One electron in H₅⁴⁺, with neighbouring nuclei 1.65 bohr apart

Nuclei of charges 1, 1, 1, 1 and 1 are fixed with the last four 1.65 bohr from the first, along ±x and ±y. In atomic units and in the continuum, an electron has h = −∇²/2 − Σ Zₖ/rₖ. Bound its lowest level E.

Final and intermediate bounds are rounded outwards (lower ones down, upper ones up), with their coefficients and those of P rounded in the safe direction and distances between nuclei down. Gaps come from the printed bounds.

1. The united atom. With kinetic shares 1/5, 1/5, 1/5, 1/5, 1/5, h is an average of atoms of charge 5, so E ≥ −5²/2 = −12.5.

2. One function on each nucleus. With K = (κ² − ∇²)/2, each 1/rₖ is K/κ on e^(−κrₖ) and at most K/(2κ) on its K-orthogonal complement (Coulomb Sturmians). In K's inner product their normalized overlap is S = (1 + κd)e^(−κd) at distance d. So h's nth level is at least −κ²/2 if Σ Zₖ + λₙ ≤ 2κ, where λₙ is the nth largest eigenvalue of SₖₗZₗ.
At κ = 3.05, S is at most 0.0394 (d = 1.65), 0.0066 (d = 1.65√2) and 0.0005 (d = 3.3), and λ₁ is at most the largest row sum with the weights 1, 0.55, 0.55, 0.55, 0.55:
nucleus 1: 1 + 2.2·0.0394 ≤ 1.087
nuclei 2, 3, 4 and 5: 1 + (0.0394 + 1.1·0.0066 + 0.55·0.0005)/0.55 ≤ 1.086
As 5 + 1.087 ≤ 2·3.05, E ≥ −3.05²/2 ≥ −4.652.

3. Sharing between pairs of nuclei. Take a charge 1/4 from each end of 1–2, 1–3, 1–4, 1–5 and a charge 3/4 from each end of 2–3, 4–5, and share the kinetic energy in proportion to charge. That makes h an average of diatomics h′ with charges 5/2 and 5/2. Let R be a diatomic's length, and r₁ and r₂ the distances to its ends. Put ξ = (r₁ + r₂)/R, η = (r₂ − r₁)/R, x = η² and ψ = (ξ + c)^σ·e^(−pξ)P(x), with σ = 5R/(2p) − 1. Then h′ψ/ψ + 2p²/R² = (GP/P − f)/(2r₁r₂), where y = 1/(ξ + c),
f = σ[2pc + σ + 1 − 2(p(c² − 1) + cσ)y + (σ − 1)(c² − 1)y²] and GP = (1 − x)(p²P − 2P′ − 4xP″) + 4xP′.
By Barta's inequality, P > 0 and GP ≥ P·max f prove that h′ is at least −2p²/R². P comes from the power series, and a polynomial is nonnegative on [0, 1] if its coefficients' running sums are.
R = 1.65, p = 2.59: σ = 8.25/5.18 − 1 ≈ 0.59266, and c = 0.896 gives f ≤ 3.695 − 0.024y + 0.048y² ≤ 3.696 for 0 < y ≤ 1/1.896. P = 1 + 1.506x + 0.572x² + 0.102x³ has GP − 3.696P = 0.0001 + 0.0001226x + 0.0005226x² + 0.754201x³ − 0.6842262x⁴, with running sums 0.0001, 0.0002226, 0.0007452, 0.7549462, 0.07072. So h′ ≥ −2·2.59²/1.65² ≥ −4.928.
R = 3.3, p = 4.62: σ = 16.5/9.24 − 1 ≈ 0.78571, and c = 0.9 gives f ≤ 7.938 + 0.269y + 0.032y² ≤ 8.089 for 0 < y ≤ 1/1.9. P = 1 + 6.62x + 8.84x² + 5.09x³ + 1.65x⁴ + 0.35x⁵ has GP − 8.089P = 0.0154 + 0.046348x − 0.022192x² + 0.16549x³ + 0.528414x⁴ + 7.92113x⁵ − 7.47054x⁶, with running sums 0.0154, 0.061748, 0.039556, 0.205046, 0.73346, 8.65459, 1.18405. So h′ ≥ −2·4.62²/3.3² ≥ −3.92.
Hence E ≥ −0.4·4.928 − 0.6·3.92 ≥ −4.324.

4. A trial state. Put (2 + s)e^(−s) at nucleus 1, with s = 1.7r. Its kinetic energy is (7/26)·1.7², and its potential is 1.7·v(s), with v = 1/s − (1/s + 33/26 + 7s/13 + s²/13)e^(−2s).
Charge 1 at the centre: v = 19/26.
Charge 4 at distance 1.65: s = 2.805 and v ≥ 0.34280.
So E ≤ (7/26)·1.7² − 1.7·(19/26 + 4·0.34280) ≤ −2.795.

Result: −4.324 ≤ E ≤ −2.795. Relative to the trial state's total binding, 2.795, the gaps are 347% (united atom), 66.4% (Sturmians) and 54.7% (pairs of nuclei). A Gaussian basis gives −2.865 (uncertified), 1.459 above the lower bound and 0.07 below the upper. The nuclei repel by 4/1.65 + 4/(1.65√2) + 2/3.3 ≥ 4.744, so the total is at least 0.42, above the −1/2 of separated nuclei.

Second case. Nuclei of charges 1, 1, 1, 1 and 1 are fixed with the last four 2 bohr from the first, along ±x and ±y.

1. The united atom. As in the last case.

2. One function on each nucleus.
At κ = 3.02, S is at most 0.0168 (d = 2), 0.0019 (d = 2√2) and 0.0001 (d = 4), and λ₁ is at most the largest row sum with the weights 1, 0.53, 0.53, 0.53, 0.53:
nucleus 1: 1 + 2.12·0.0168 ≤ 1.036
nuclei 2, 3, 4 and 5: 1 + (0.0168 + 1.06·0.0019 + 0.53·0.0001)/0.53 ≤ 1.036
As 5 + 1.036 ≤ 2·3.02, E ≥ −3.02²/2 ≥ −4.561.

3. Sharing between pairs of nuclei. Take a charge 1/4 from each end of 1–2, 1–3, 1–4, 1–5 and a charge 3/4 from each end of 2–3, 4–5, and share the kinetic energy in proportion to charge. That makes h an average of diatomics h′ with charges 5/2 and 5/2.
R = 2, p = 3.02: σ = 10/6.04 − 1 ≈ 0.65563, and c = 0.9 gives f ≤ 4.650 − 0.021y + 0.043y² ≤ 4.651 for 0 < y ≤ 1/1.9. P = 1 + 2.234x + 1.189x² + 0.29x³ has GP − 4.651P = 0.0014 + 0.0002396x + 0.019143x² + 2.6319704x³ − 2.644916x⁴, with running sums 0.0014, 0.0016396, 0.0207826, 2.652753, 0.007837. So h′ ≥ −2·3.02²/2² ≥ −4.561.
R = 4, p = 5.51: σ = 20/11.02 − 1 ≈ 0.81488, and c = 0.93 gives f ≤ 9.831 − 0.021y + 0.021y² ≤ 9.831 for 0 < y ≤ 1/1.93. P = 1 + 10.2x + 20x² + 16.7x³ + 7.8x⁴ + 2.39x⁵ has GP − 9.831P = 0.1291 + 0.23672x − 0.09102x² + 0.23397x³ − 0.38669x⁴ + 75.155769x⁵ − 72.560639x⁶, with running sums 0.1291, 0.36582, 0.2748, 0.50877, 0.12208, 75.277849, 2.71721. So h′ ≥ −2·5.51²/4² ≥ −3.796.
Hence E ≥ −0.4·4.561 − 0.6·3.796 = −4.102.

4. A trial state. Put (2 + s)e^(−s) at nucleus 1, with s = 1.6r. Its kinetic energy is (7/26)·1.6², and its potential is 1.6·v(s), with v = 1/s − (1/s + 33/26 + 7s/13 + s²/13)e^(−2s).
Charge 1 at the centre: v = 19/26.
Charge 4 at distance 2: s = 3.2 and v ≥ 0.30570.
So E ≤ (7/26)·1.6² − 1.6·(19/26 + 4·0.30570) ≤ −2.436.

Result: −4.102 ≤ E ≤ −2.436. Relative to the trial state's total binding, 2.436, the gaps are 413% (united atom), 87.2% (Sturmians) and 68.4% (pairs of nuclei). The nuclei repel by 4/2 + 4/(2√2) + 2/4 ≥ 3.914, so the total is at least −0.188, above the −1/2 of separated nuclei.

Third case. Nuclei of charges 1, 1, 1, 1 and 1 are fixed with the last four 3 bohr from the first, along ±x and ±y.

1. The united atom. As in the last case.

2. One function on each nucleus.
At κ = 3.01, S is at most 0.0013 (d = 3), 0.0001 (d = 3√2) and 0.0001 (d = 6), and λ₁ is at most the largest row sum with the weights 1, 0.51, 0.51, 0.51, 0.51:
nucleus 1: 1 + 2.04·0.0013 ≤ 1.003
nuclei 2, 3, 4 and 5: 1 + (0.0013 + 1.02·0.0001 + 0.51·0.0001)/0.51 ≤ 1.003
As 5 + 1.003 ≤ 2·3.01, E ≥ −3.01²/2 ≥ −4.531.

3. A ball around each nucleus. For any vector field F, −∇² ≥ div F − F². Take F outward, of size Z(1 − x²) with x = r/a, in disjoint balls of radius a, and zero outside. In a ball that leaves the potential −W, with W ≤ Z²(1 − x²)²/2 + 2Zx/a + Σ Zₖ/(dₖ − ax), summed over the other nuclei at distances dₖ. That sum is convex, so it lies below its chord. The resulting quartic is convex for x ≥ 0.6, and below that x² − x⁴/2 ≥ 0.82x². Outside the balls the attraction is harmonic, so it peaks on a surface, where it's below W. Hence E ≥ −max W.
Nucleus 1, a = 1.5: the chord runs from 4/3 ≤ 1.334 to 4/1.5 ≤ 2.667, so
W ≤ 1.834 + 2.667x − x² + x⁴/2 ≤ max(1.834 + 0.6·2.667 − 0.36·0.82, 4.001) = 4.001.
Nuclei 2, 3, 4 and 5, a = 1.5: the chord runs from 1/3 + 2/4.242 + 1/6 ≤ 0.9715 to 1/1.5 + 2/2.742 + 1/4.5 ≤ 1.619, so
W ≤ 1.4715 + 1.981x − x² + x⁴/2 ≤ max(1.4715 + 0.6·1.981 − 0.36·0.82, 2.9525) ≤ 2.953.
So E ≥ −4.001.

4. A trial state. Put e^(−s) at nucleus 1, with s = 1.05r. Its kinetic energy is (1/2)·1.05², and its potential is 1.05·v(s), with v = 1/s − (1/s + 1)e^(−2s).
Charge 1 at the centre: v = 1.
Charge 4 at distance 3: s = 3.15 and v ≥ 0.31504.
So E ≤ (1/2)·1.05² − 1.05·(1 + 4·0.31504) ≤ −1.821.

Result: −4.001 ≤ E ≤ −1.821. Relative to the trial state's total binding, 1.821, the gaps are 586% (united atom), 149% (Sturmians) and 120% (balls). The nuclei repel by 4/3 + 4/(3√2) + 2/6 ≥ 2.609, so the total is at least −1.392, which doesn't exclude binding below −1/2.